Boundary terms in a cluster bound for the extended Hubbard model of polyphenanthrene

An infinite chain of C4H2 units is modelled by one π orbital on each of the sites A, B, C, D (carbon). Each cell's bonds, with the far end's cell offset in brackets, are of four types:
  α: C–D, with t = 2.6
  β: A–B, with t = 2.4
  γ: A–C, D–B(1), with t = 2.2
  δ: B–A(1), with t = 2.2
Coordination numbers are 3 for A and B, and 2 for C and D.

  H = Σ_bonds [−t T_ij + V q_i q_j] + Σ_sites (U/2) q_i²,

with T_ij = Σ_σ (c†_iσ c_jσ + h.c.) and q_i = n_i − 1. Here V = 3 and U = 10. Energies are in eV. There are n = 5/4 electrons per site, or 5 per cell (the neutral chain has 4 per cell, so it is doped), and e is the ground-state energy per site.

Take the clusters I = B0 A1 B1 C1 and II = A0 C0 D0 B1, with sites numbered 1 to 4 in that order. Sites are named by position, so B1 is site B of cell 1. Which equalities between the means of equivalent operators raise their lower bound on e most, starting from equal weights?

Bounds are rounded outwards (lower ones down, upper ones up). Gaps and percentages come from the printed numbers.

Averaging a ground state over the lattice's symmetries keeps its energy and gives equivalent terms equal means. The equivalent sites are A ~ B and C ~ D. So if a cluster operator h has the same total coefficient, for each type of term, as one cell of H − μ Σ q_i, then 4e − μ = ⟨h⟩, which is at least the lowest level λ of h over all sectors of particle number and Sᶻ. Each bound has its own best μ, and a cluster's means refer to a mixture of the lowest states of h with the right density. Cluster I has the bonds β 23, γ 24, δ 12. Cluster II has the bonds α 23, γ 12 34. Equal weights on all their symmetric copies give
  h on I = −2.4 T_23 − 2.2(T_12 + T_24) + 2.5(q_1² + q_2² + q_3²) + 5 q_4² + 3(q_1 q_2 + q_2 q_3 + q_2 q_4) − μ[0.5(q_1 + q_2 + q_3) + q_4],
  h on II = −2.6 T_23 − 1.1(T_12 + T_34) + 1.25(q_1² + q_4²) + 2.5(q_2² + q_3²) + 3 q_2 q_3 + 1.5(q_1 q_2 + q_3 q_4) − μ[0.25(q_1 + q_4) + 0.5(q_2 + q_3)],
and, adding the two λ, e ≥ −2.0584 at μ ≈ 3.29. The largest sector has 36 states. Some of the means that should agree are (uncertified)
  q_1² in I 0.711, q_2² in I 0.552, q_3² in I 0.700, q_1² in II 0.199;
  q_4² in I 0.477, q_2² in II 0.424;
  T_24 in I 0.904, T_12 in II 0.995;
  q_2 q_4 in I −0.293, q_1 q_2 in II −0.130;
  q_1 in I 0.689, q_2 in I −0.308, q_3 in I 0.672, q_1 in II −0.036;
  q_4 in I 0.456, q_2 in II 0.036.

Upper bounds come from trial states. Uncorrelated sites, filled at random so as to minimize just the on-site terms, have energy 95/64. A Hartree–Fock state in a tripled cell (local spins up to 0.25, hardly any net spin) gives e ≤ −0.6732. Matrix-product states of bond dimension 16, 40 and 100 give e ≤ −0.8160, −0.8959 and −0.9265. A gap is the distance from a lower bound to −0.9265, relative to the energy 95/64 + 0.9265 ≈ 2.4109 gained over the uncorrelated sites.

If operators F and G are equivalent in the lattice, a multiple of F − G may be added to h, and the best one forces ⟨F⟩ = ⟨G⟩. Below, operators are averaged over the permutations generated by (1 4)(2 3) in II. We write X_ij = Σ_σ (c†_iσ c_jσ + h.c.)(n_i,−σ − ½). For the five types of operator whose means disagree most, among simple ones on up to three orbitals, imposing just the most violated relation gives
  q_1 in I − q_2 in I, with mean 0.997: e ≥ −1.9525;
  q_3 q_2² in I − q_2 q_3² in I, with mean 0.801: e ≥ −1.9489;
  q_1 q_2² in I − q_2 q_1² in I, with mean 0.795: e ≥ −1.9627;
  X_32 in I − X_23 in I, with mean 0.618: e ≥ −1.9656;
  X_12 in I − X_21 in I, with mean 0.584: e ≥ −1.9696.
Each step below makes such trials and keeps the best, reoptimizing all coefficients. An arrow is a translation, and ~ another symmetry.
step | F | G | their sites | ⟨F⟩, ⟨G⟩ before | both after | lower bound | its rise as a share of the starting gap
1 | q_3 q_2² in I | q_2 q_3² in I | B1 A1 ~ A1 B1 | 0.425, −0.376 | 0.002 | −1.9489 | 10%
2 | q_1 q_2² in I | q_2 q_1² in I | B0 A1 ~ A1 B0 | 0.303, −0.210 | 0.007 | −1.8454 | 9.1%
3 | q_4 q_2² in I | q_2 q_1² in II | C1 A1 → C0 A0 | 0.248, −0.098 | 0.053 | −1.6481 | 17%
4 | q_1 q_2² in II | q_2 q_4² in I | A0 C0 → A1 C1 | 0.257, −0.028 | −0.020 | −1.6157 | 2.9%
5 | q_1² q_2² in II | q_2² q_4² in I | A0 C0 → A1 C1 | 0.222, 0.128 | 0.178 | −1.5878 | 2.5%
6 | q_4 in I | q_2 in II | C1 → C0 | 0.350, 0.210 | 0.258 | −1.5763 | 1.0%
7 | q_2² in II | q_4² in I | C0 → C1 | 0.431, 0.365 | 0.412 | −1.5386 | 3.3%
8 | X_12 in II | X_24 in I | A0 C0 → A1 C1 | 0.174, 0.113 | 0.141 | −1.5284 | 0.9%
9 | X_21 in II | X_42 in I | C0 A0 → C1 A1 | 0.225, 0.185 | 0.215 | −1.5253 | 0.3%
10 | X_32 in I | X_23 in I | B1 A1 ~ A1 B1 | 0.172, 0.146 | 0.151 | −1.5237 | 0.1%
11 | q_2² in I | q_1² in I | A1 ~ B0 | 0.443, 0.336 | 0.440 | −1.5217 | 0.2%
12 | q_1 in I | q_1 in II | B0 ~ A0 | 0.251, 0.175 | 0.250 | −1.5126 | 0.8%

Steps 1, 2, 3, 4, 5, 8, 9 and 10 bring in operators that h did not contain. Rounded to three decimals, the final certificate, at μ = 5.891, adds to h
  1.691(q_3 q_2² in I − q_2 q_3² in I) + 0.986(q_1 q_2² in I − q_2 q_1² in I) − 0.854(q_4 q_2² in I − q_2 q_1² in II) + 1.527(q_1 q_2² in II − q_2 q_4² in I) − 2.476(q_1² q_2² in II − q_2² q_4² in I) + 5.913(q_4 in I − q_2 in II) + 4.849(q_2² in II − q_4² in I) + 1.598(X_12 in II − X_24 in I) + 1.34(X_21 in II − X_42 in I) − 0.042(X_32 in I − X_23 in I) + 1.037(q_2² in I − q_1² in I) + 0.937(q_1 in I − q_1 in II).
With 0, 1, 2, … electrons the lowest levels are about 29.39, 8.22, −5.93, −6.44, −6.942, −6.942, −6.943, −3.40, 8.87 on I; 29.18, 13.43, 1.85, −2.28, −4.999, −4.999, −4.999, −3.53, 2.57 on II. The proved minima give e ≥ [−6.9428 − 4.9990 + 5.891]/4 = −1.5127. A separate certificate, not shown, has less rounded coefficients, and its own minima over all particle numbers give −1.5126.

Optimizing the weights of H's terms imposes 10 relations and gives −1.5100. Whole families, with S_i the spin at i, P_ij = c†_i↑ c†_i↓ c_j↓ c_j↑ + h.c. and Y_ij = Σ_σ (c†_iσ c_jσ + h.c.)(n_i,−σ − n_j,−σ)², add to that:
family | more relations | lower bound | share of that gap closed
+ X_ij | 4 | −1.4986 | 2.0%
+ Y_ij | 1 | −1.5019 | 1.4%
+ q_i q_j² | 4 | −1.5053 | 0.8%
+ S_i·S_j | 1 | −1.5063 | 0.6%
+ q_i² q_j² | 1 | −1.5067 | 0.6%
+ P_ij | 1 | −1.5097 | 0.1%
+ the families on up to two orbitals together | 12 | −1.4960 | 2.4%
The single families' largest mismatches at the optimized weights are X_21 in I 0.151 against X_12 in I 0.103; Y_24 in I 0.709 against Y_12 in II 0.640; q_2 q_4² in I 0.023 against q_1 q_2² in II 0.010; S_1·S_2 in II −0.137 against S_2·S_4 in I −0.169; q_2² q_4² in I 0.193 against q_1² q_2² in II 0.178; P_24 in I 0.100 against P_12 in II 0.094.
The last row took 0.5 s from a warm start, and the twelve chosen relations reach 97% of its gain over their starting point.

The gap 0.5695 of the best bound splits among the terms of H by the difference of their uncertified means:
term | coefficient per site | mean in the bound | in the best trial state | part of the gap
q_i² on A and B | 2.5 | 0.432 | 0.401 | −0.078
q_i² on C and D | 2.5 | 0.419 | 0.408 | −0.028
T_ij on α bonds | −0.65 | 1.277 | 1.087 | 0.124
q_i q_j on α bonds | 0.75 | −0.122 | −0.073 | 0.037
T_ij on β bonds | −0.6 | 1.094 | 0.808 | 0.172
q_i q_j on β bonds | 0.75 | −0.112 | −0.065 | 0.035
T_ij on γ bonds | −1.1 | 1.069 | 0.951 | 0.130
q_i q_j on γ bonds | 1.5 | −0.102 | −0.066 | 0.054
T_ij on δ bonds | −0.55 | 1.015 | 0.840 | 0.096
q_i q_j on δ bonds | 0.75 | −0.100 | −0.063 | 0.028

Result: −1.4960 ≤ e ≤ −0.9265 eV, a gap of 24%. The lower bound comes from adding the families on up to two orbitals together, by a separate certificate that is not shown. The best mean-field energy found, −0.6732, is too high by 0.2533 to 0.8228.